A local average in the three-level solid-on-solid model on the square–hexagon–dodecagon lattice

The infinite square–hexagon–dodecagon lattice has sites A to L in each cell (x,y). The bonds are A–B, A–C, A–L(0,−1), B–D, B–K(1,−1), C–D, C–E, D–F, E–G, E–H, F–I, F–J, G–J(−1,0), G–K, H–I, H–K, I–L, J–L and their translates, where a bare letter means cell 0. Each site has a height h = 0 to 2, with steps gᵢⱼ = |hᵢ − hⱼ|, and eᵢ is 1 at either wall (h = 0 or 2) and 0 between them. The Boltzmann weight has a factor (1/2)^gᵢⱼ for each bond and (3/4)^eᵢ for each site. Bound ⟨eᵢ⟩ on site I, averaged over the lattice's symmetries, in any periodic Gibbs state.

Bounds are rounded outwards (lower ones down, upper ones up), and the gaps between them come from the printed numbers.

Averaging over lattice symmetries and reflecting the heights keeps a state Gibbs. In a Gibbs state any finite set of free sites has Boltzmann probabilities given its boundary (the Dobrushin–Lanford–Ruelle equations), but the boundary's distribution is unknown. So any quantity's average lies between its least and greatest conditional mean, and terms that average to zero by symmetry may be added to it first. The tables give these conditional means, with one boundary state for each distinct row of means, and in each ⟨X⟩ is the wanted average.

Let site 0 = A be free, with the boundary 1 = B, 2 = C, 3 = L(0,−1). Take X = e₀ and Y = (e₁ + e₂ + e₃)/3. By symmetry ⟨X⟩ = ⟨Y⟩.
boundary | odds 0:1:2 | X | Y | X + (9/13)(X − Y) | X + (7/3)(X − Y)
000 | 192:32:3 | 195/227 | 1 | 0.761 | 361/681
001 | 48:32:3 | 51/83 | 2/3 | 0.578 | 0.493
002 | 12:8:3 | 15/23 | 1 | 0.411 | −0.159
011 | 12:32:3 | 15/47 | 1/3 | 0.309 | 0.286
012 | 3:8:3 | 3/7 | 2/3 | 24/91 | −0.127
111 | 3:32:3 | 3/19 | 0 | 0.267 | 0.526
X + (9/13)(X − Y) is least at 012, so ⟨X⟩ ≥ 24/91. X + (7/3)(X − Y) is greatest at 000, so ⟨X⟩ ≤ 361/681.

Let sites 0 = A and 1 = B be free, with the boundary 2 = C, 3 = L(0,−1), 4 = D, 5 = K(1,−1). Take X = (e₀ + e₁)/2, Y = (e₂ + e₃ + e₄ + e₅)/4, V = g₀₁ and W = g₂₄. By symmetry ⟨X⟩ = ⟨Y⟩ and ⟨V⟩ = ⟨W⟩.
boundary | X | Y | V | W | X + (9/16)(X − Y) − (1/47)(V − W) | X + (13/8)(X − Y) − (1/15)(V − W)
0000 | 0.808 | 1 | 0.278 | 0 | 0.694 | 0.477
0001 | 447/707 | 3/4 | 309/707 | 0 | 0.557 | 0.412
0002 | 0.657 | 1 | 0.559 | 0 | 0.452 | 0.062
0010 | 447/707 | 3/4 | 309/707 | 1 | 0.578 | 0.47843
0011 | 0.4642 | 1/2 | 0.5895 | 1 | 0.453 | 0.433
0012 | 0.5316 | 3/4 | 0.7390 | 1 | 0.414 | 0.194
0020 | 0.657 | 1 | 0.559 | 2 | 0.495 | 0.196
0021 | 0.5316 | 3/4 | 0.7390 | 2 | 0.436 | 0.261
0022 | 0.6574 | 1 | 1.0177 | 2 | 0.486 | 0.166
0101 | 291/667 | 1/2 | 12/29 | 0 | 0.392 | 0.305
0102 | 381/793 | 3/4 | 402/793 | 0 | 0.318 | 0.009
0110 | 291/667 | 1/2 | 12/29 | 1 | 0.413 | 0.372
0111 | 33/113 | 1/4 | 0.397 | 1 | 0.329 | 0.401
0112 | 0.3798 | 1/2 | 0.5221 | 1 | 0.322 | 0.216
0120 | 381/793 | 3/4 | 402/793 | 2 | 0.361 | 0.142
0121 | 0.3798 | 1/2 | 0.5221 | 2 | 0.344 | 0.283
0202 | 69/125 | 1 | 66/125 | 0 | 0.289 | −0.211
0210 | 381/793 | 3/4 | 402/793 | 1 | 0.339 | 0.075
0211 | 105/293 | 1/2 | 138/293 | 1 | 0.290 | 0.163
0220 | 69/125 | 1 | 66/125 | 2 | 0.331 | −0.078
1011 | 33/113 | 1/4 | 0.397 | 0 | 0.307 | 0.334
1012 | 0.380 | 1/2 | 0.522 | 0 | 0.301 | 0.150
1111 | 141/749 | 0 | 30/107 | 0 | 0.28818 | 0.475
X + (9/16)(X − Y) − (1/47)(V − W) is least at 1111, so ⟨X⟩ ≥ 0.2881. X + (13/8)(X − Y) − (1/15)(V − W) is greatest at 0010, so ⟨X⟩ ≤ 0.4785.

Let sites 0 = A, 1 = B and 2 = C be free, with the boundary 3 = L(0,−1), 4 = D, 5 = K(1,−1), 6 = E. Take X = e₀, Y = e₃, V = (e₁ + e₂ + e₃ + e₄ + e₅ + e₆)/6 and W = e₄. By symmetry ⟨X⟩ = ⟨Y⟩, ⟨X⟩ = ⟨V⟩ and ⟨Y⟩ = ⟨W⟩.
boundary | X | Y | V | W | X + (1/4)(X − Y) + (3/14)(X − V) + (1/27)(Y − W) | X + (3/7)(X − Y) + (12/13)(X − V) − (1/27)(Y − W)
0000 | 0.7449 | 1 | 0.9302 | 1 | 0.641 | 0.465
0001 | 0.6593 | 1 | 0.7122 | 1 | 0.563 | 0.464
0002 | 0.650 | 1 | 0.889 | 1 | 0.511 | 0.279
0011 | 0.566 | 1 | 0.492 | 1 | 0.473 | 0.448
0012 | 0.560 | 1 | 0.671 | 1 | 0.426 | 0.269
0022 | 0.5585 | 1 | 0.8512 | 1 | 0.385 | 0.099
0100 | 0.5657 | 1 | 0.6585 | 0 | 0.474 | 0.257
0101 | 291/595 | 1 | 0.448 | 0 | 0.407 | 0.271
0102 | 0.49655 | 1 | 0.63988 | 0 | 0.377 | 0.111
0111 | 0.4176 | 1 | 0.2417 | 0 | 0.347 | 0.293
0112 | 0.4310 | 1 | 0.4359 | 0 | 0.325 | 0.146
0122 | 0.452 | 1 | 0.633 | 0 | 0.313 | 0.013
0201 | 0.502 | 1 | 0.657 | 1 | 0.344 | 0.145
0202 | 0.5247 | 1 | 0.8703 | 1 | 0.332 | 0.002
0211 | 0.452 | 1 | 0.466 | 1 | 0.312 | 0.204
0212 | 0.4867 | 1 | 0.6828 | 1 | 0.316 | 0.086
0222 | 0.5375 | 1 | 0.9006 | 1 | 0.344 | 0.004
1000 | 0.4495 | 0 | 0.7371 | 1 | 0.463 | 0.414
1001 | 0.3657 | 0 | 0.5167 | 1 | 0.388 | 0.420
1002 | 0.3718 | 0 | 0.6992 | 1 | 0.358 | 0.266
1011 | 0.29847 | 0 | 0.29664 | 1 | 0.336 | 0.46511
1012 | 0.313 | 0 | 0.481 | 1 | 0.318 | 0.329
1022 | 0.336015 | 0 | 0.667902 | 1 | 0.31186 | 0.211
1100 | 0.2985 | 0 | 0.4633 | 0 | 0.338 | 0.274
1101 | 0.2554 | 0 | 0.2624 | 0 | 0.318 | 0.358
1102 | 0.283 | 0 | 0.459 | 0 | 0.316 | 0.242
1111 | 0.2229 | 0 | 0.0646 | 0 | 0.313 | 0.465
X + (1/4)(X − Y) + (3/14)(X − V) + (1/27)(Y − W) is least at 1022, so ⟨X⟩ ≥ 0.3118. X + (3/7)(X − Y) + (12/13)(X − V) − (1/27)(Y − W) is greatest at 1011, so ⟨X⟩ ≤ 0.4652.

Using every such identity gives a linear program for the boundary states' probabilities. Each row below adds one set of free sites, which replaces any that it contains. Gaps are relative to |⟨eᵢ⟩ − 2/3|, the distance from random states, which is 0.313 at the last row's midpoint.
region added | unknowns | ⟨eᵢ⟩ ≥ | ⟨eᵢ⟩ ≤ | gap | time
each single site | 14 | 0.265 | 0.529 | 84% | 0.01 s
A, B | 25 | 0.289 | 0.457 | 54% | <0.01 s
A, C | 50 | 0.308 | 0.436 | 41% | 0.02 s
L(0,−1), A | 75 | 0.308 | 0.436 | 41% | 0.03 s
A, B, C | 66 | 0.324 | 0.416 | 29% | 0.03 s
K(1,−1), A, B | 163 | 0.328 | 0.392 | 20% | 0.09 s
A, B, C, D | 139 | 0.328 | 0.392 | 20% | 0.05 s
A, B, C, D, E | 122 | 0.340 | 0.367 | 8.6% | 0.2 s
J(0,−1), L(0,−1), G(1,−1), K(1,−1), A, B | 198 | 0.341 | 0.366 | 8.0% | 0.9 s

In row 7, the range is [0.241, 0.680] from one region and its own symmetries alone, [0.326, 0.430] with identities between single sites and [0.328, 0.392] with those between pairs. The largest shifts, in total variation, that each neighbour alone can cause in a site's distribution sum to as much as 3×9/23 ≈ 1.17, so Dobrushin's criterion does not apply. With the weight (1/2)^(gᵢⱼ) changed to w^(gᵢⱼ), row 7 gives [0.021, 0.815] at w = 1/5, [0.126, 0.309] at w = 1/3, [0.465, 0.477] at w = 2/3 and [0.531, 0.534] at w = 4/5.